Proving the ground-state spin of a square-planar d⁷ complex as the hopping varies

The cluster has seven orbitals and 11 electrons, with model parameters in eV:
- ion A: orbitals xz, yz, xy, z² and x²−y² at ε = −40.8, with x²−y² raised by 1; U = 8, J = 0.8
- ligand L: orbitals z² and x²−y² at ε = 0; no interaction
Each atom has Σ εᵢnᵢ + U Σ nᵢ↑nᵢ↓, plus Kanamori's (U − 5J/2)nᵢnⱼ − 2J Sᵢ·Sⱼ + J(c†ᵢ↑c†ᵢ↓cⱼ↓cⱼ↑ + h.c.) for each pair of its orbitals. The hopping −t Σσ (c†ᵢσ cⱼσ + h.c.) has t = 1 for A(z²)–L(z²); t = 1.7 for A(x²−y²)–L(x²−y²). Ligand orbitals are named after the d orbitals whose symmetry they share.

Let H(λ) be this Hamiltonian with every hopping multiplied by λ. E(S) is the finite model's lowest energy with 11 electrons and total spin S. Which spin is lowest at each point of 1 ≤ λ ≤ 2?

Lower bounds are rounded down, intervals where the spin is proved are rounded inwards, and those that contain a crossing outwards. Percentages come from the printed intervals.

Values on a grid prove nothing in between, but each E is a minimum of functions linear in λ, and so is concave. It therefore lies above the chord through any two lower bounds, between their points, and below the straight line ⟨H(λ)⟩ of any one trial state, whose slope is that state's hopping energy per unit λ. The lower bounds below come from verified Cholesky factorizations (the numbers of multiplets are 112 for S = 1/2 and 35 for S = 3/2; 0.1 s in all), and the lines from the lowest state at each point, rounded upwards.

λ | E(1/2) ≥ | line above E(1/2) | E(3/2) ≥ | line above E(3/2)
1 | −155.7533 | −153.0783 − 2.6748λ | −156.5435 | −155.1917 − 1.3517λ
1.583 | −157.4617 | −152.4913 − 3.1398λ | −157.4623 | −154.6704 − 1.7635λ
1.6 | −157.5152 | −152.4753 − 3.1498λ | −157.4923 | −154.656 − 1.7726λ
2 | −158.8175 | −152.1146 − 3.3514λ | −158.2391 | −154.3358 − 1.9516λ

The lines above E(3/2) from λ = 1 and 1.583 meet at λ ≈ 1.2659, at a height of −156.9028. The rival chord, under E(1/2), is at −156.5325 there and clears both ends too, so S = 3/2 on that whole interval. Between λ = 2 and 1.6, the chord under E(3/2) minus the line −152.1146 − 3.3514λ above E(1/2) goes from 0.5783 to −0.01546, which gives S = 1/2 from 2 down to 1.611. The points were chosen one at a time, each near the middle of a long stretch that was still open. Using every interval's chords and the lines from its two ends, they decide this much:

point added | proved | share of the range left open
1 and 2 | S = 3/2 on (1, 1.48); S = 1/2 on (1.66, 2) | 18%
1.6 | S = 3/2 on (1, 1.58); S = 1/2 on (1.586, 2) | 0.60%
1.583 | S = 3/2 on (1, 1.58323); S = 1/2 on (1.58351, 2) | 0.028%

The quartet and the doublet cross somewhere in 1.58323 ≤ λ ≤ 1.58351. At λ = 1.583 their lines' slopes are −1.7635 and −3.1398, so raising λ favours the doublet.